Barta and Temple with polynomials for a quadratic-plus-quartic potential in a box

(a) A particle in the interval |x| < 1, with ψ = 0 on the boundary, has H = −d²/dx² + V with V = 4x⁴ − 2x² (ħ²/2m = 1). E₀ is its lowest energy. Enclose E₀.
(b) As in (a), with V = 4x⁴ − 8x².
(c) As in (a), with V = 4x⁴ − 20x².

Bounds are rounded outwards (lower ones down, upper ones up), the second level without V is rounded down, and energy variances are rounded up. Gaps and percentages come from the rounded numbers as printed.

(a) The ground state has no node, so work among even states. By symmetry all formulas are written for x > 0.

If ψ > 0 inside, Barta's inequality gives E₀ ≥ inf U, where U = Hψ/ψ.

For ψ = (1 − x²)(1 − x²/5) = 1 − 6x²/5 + x⁴/5, Hψ = 12/5 − 22x²/5 + 32x⁴/5 − 26x⁶/5 + 4x⁸/5, and
  (5 − x²)(U − 9/4) = 3/4 − 31x²/4 + 22x⁴ − 4x⁶ = (x² − 1/4)²(15/2 − 4x²) + (25/2)(x² − 3/20)² ≥ 0
so E₀ ≥ 9/4 = 2.25.

Without V the second level of this sector is 9π²/4 > 22. As
  V + 1/4 = 1/4 − 2x² + 4x⁴ = 4(x² − 1/4)² ≥ 0
H's second level is E₁ ≥ 22 − 1/4 > 21 = ρ. If E₁ ≥ ρ, then (H − E₀)(H − ρ) ≥ 0, so a state of mean energy η < ρ and variance σ² gives Temple's bounds η − σ²/(ρ − η) ≤ E₀ ≤ η.

For ψ = 1 − 5x²/4 + x⁴/4, (H − 2)ψ = 1/2 − 5x²/2 + 6x⁴ − 11x⁶/2 + x⁸. Averaging over the normalized measure, ⟨xⁿ⟩ = 1/(n + 1). Then
  ‖ψ‖² = ⟨1 − 5x²/2 + 33x⁴/16 − 5x⁶/8 + x⁸/16⟩ = 1 − 5/6 + 33/80 − 5/56 + 1/144 = 313/630
  (ψ, (H − 2)ψ) = ⟨1/2 − 25x²/8 + 37x⁴/4 − 109x⁶/8 + 75x⁸/8 − 21x¹⁰/8 + x¹²/4⟩ = 1/2 − 25/24 + 37/20 − 109/56 + 25/24 − 21/88 + 1/52 = 3687/20020
  ‖(H − 2)ψ‖² = ⟨1/4 − 5x²/2 + 49x⁴/4 − 71x⁶/2 + 129x⁸/2 − 71x¹⁰ + 169x¹²/4 − 11x¹⁴ + x¹⁶⟩ = 1/4 − 5/6 + 49/20 − 71/14 + 43/6 − 71/11 + 13/4 − 11/15 + 1/17 = 2169/26180
so η = 2 + (3687/20020)/(313/630) = 212219/89518 and σ² = (2169/26180)/(313/630) − (33183/89518)² < 0.0294. Thus E₀ ≥ 212219/89518 − 0.0294/(21 − 212219/89518) > 2.36910.

So 2.36910 ≤ E₀ ≤ 2.37069, a gap of 0.064% of the kinetic energy (2.47). Numerically (uncertified) E₀ ≈ 2.370141. On the same scale the lower bounds 2.25000 and 2.36910 miss it by 4.9% and 0.042%, and the upper by 0.022%.

(b) For ψ = (1 − x²)(1 + x²/4) = 1 − 3x²/4 − x⁴/4, Hψ = 3/2 − 5x² + 10x⁴ − x⁶ − x⁸, and
  (1 − x)(1 + x)(4 + x²)(U − 1) = 2 − 17x² + 41x⁴ − 4x⁶ − 4x⁸ = (x² − 1/4)²[(1 − x²)(10 + 4x²) + 259/12] + (20/3)(x² − 1/16)² ≥ 0
so E₀ ≥ 1.

For ψ = (1 − x²)(1 + x²/4 − x⁴/4) = 1 − 3x²/4 − x⁴/2 + x⁶/4, Hψ = 3/2 − 2x² + 5x⁴/2 + x⁶ − 4x⁸ + x¹⁰, and
  (4 + x² − x⁴)(U − 17/12) = 1/3 − 41x²/12 + 113x⁴/12 + 12x⁶ − 4x⁸ = (1681/192)(x² − 8/41)² + x⁶(12 − 4x²) + 127x⁴/192 ≥ 0
so E₀ ≥ 17/12 > 1.416.

As
  V + 4 = 4 − 8x² + 4x⁴ = 4(1 − x²)² ≥ 0
H's second level is E₁ ≥ 22 − 4 = 18 = ρ.

For ψ = 1 − x², (H − 2)ψ = −6x² + 12x⁴ − 4x⁶. Averaging over the normalized measure, ⟨xⁿ⟩ = 1/(n + 1). Then
  ‖ψ‖² = ⟨1 − 2x² + x⁴⟩ = 1 − 2/3 + 1/5 = 8/15
  (ψ, (H − 2)ψ) = ⟨−6x² + 18x⁴ − 16x⁶ + 4x⁸⟩ = −2 + 18/5 − 16/7 + 4/9 = −76/315
  ‖(H − 2)ψ‖² = ⟨36x⁴ − 144x⁶ + 192x⁸ − 96x¹⁰ + 16x¹²⟩ = 36/5 − 144/7 + 64/3 − 96/11 + 16/13 = 6988/15015
so η = 2 + (−76/315)/(8/15) = 65/42 and σ² = (6988/15015)/(8/15) − (19/42)² < 0.668. Thus E₀ ≥ 65/42 − 0.668/(18 − 65/42) > 1.507.

So 1.507 ≤ E₀ ≤ 1.548, a gap of 1.6% of the kinetic energy (2.52). Numerically (uncertified) E₀ ≈ 1.5407. On the same scale the lower bounds 1.000, 1.416 and 1.507 miss it by 21%, 4.9% and 1.3%, and the upper by 0.29%.

(c) For ψ = (1 − x²)(1 + 3x²/2) = 1 + x²/2 − 3x⁴/2, Hψ = −1 − 2x² − 6x⁴ + 32x⁶ − 6x⁸, and
  (1 − x)(1 + x)(2 + 3x²)(U + 11/8) = 3/4 − 21x²/8 − 129x⁴/8 + 64x⁶ − 12x⁸ = (x² − 1/4)²[x²(58 − 12x²) + 58/5] + (81/40)(x² − 1/9)² ≥ 0
so E₀ ≥ −11/8 > −1.38.

For ψ = (1 − x²)(1 + 4x²/3 − 3x⁴/4) = 1 + x²/3 − 25x⁴/12 + 3x⁶/4, Hψ = −2/3 + 5x² − 151x⁴/6 + 43x⁶ − 70x⁸/3 + 3x¹⁰, and
  (1 − x)(1 + x)(12 + 16x² − 9x⁴)(U + 2/3) = 188x²/3 − 956x⁴/3 + 522x⁶ − 280x⁸ + 36x¹⁰ = x²(x² − 1/2)²[(1 − x²)(208 − 36x²) + 29] + 32x²(x² − 31/96)² + 23x²/288 ≥ 0
so E₀ ≥ −2/3 > −0.67.

As
  V + 16 = 16 − 20x² + 4x⁴ = (1 − x²)(16 − 4x²) ≥ 0
H's second level is E₁ ≥ 22 − 16 = 6 = ρ.

For ψ = 1 − x², Hψ = 2 − 20x² + 24x⁴ − 4x⁶. Averaging over the normalized measure, ⟨xⁿ⟩ = 1/(n + 1). Then
  ‖ψ‖² = ⟨1 − 2x² + x⁴⟩ = 1 − 2/3 + 1/5 = 8/15
  (ψ, Hψ) = ⟨2 − 22x² + 44x⁴ − 28x⁶ + 4x⁸⟩ = 2 − 22/3 + 44/5 − 4 + 4/9 = −4/45
  ‖Hψ‖² = ⟨4 − 80x² + 496x⁴ − 976x⁶ + 736x⁸ − 192x¹⁰ + 16x¹²⟩ = 4 − 80/3 + 496/5 − 976/7 + 736/9 − 192/11 + 16/13 = 119764/45045
so η = (−4/45)/(8/15) = −1/6 and σ² = (119764/45045)/(8/15) − (1/6)² < 4.96. Thus E₀ ≥ −1/6 − 4.96/(6 + 1/6) = −5389/5550 > −0.98.

So −0.67 ≤ E₀ ≤ −0.16, a gap of 17% of the kinetic energy (3.00). Numerically (uncertified) E₀ ≈ −0.440. On the same scale the lower bounds −1.38, −0.67 and −0.98 miss it by 31%, 7.7% and 18%, and the upper by 9.3%.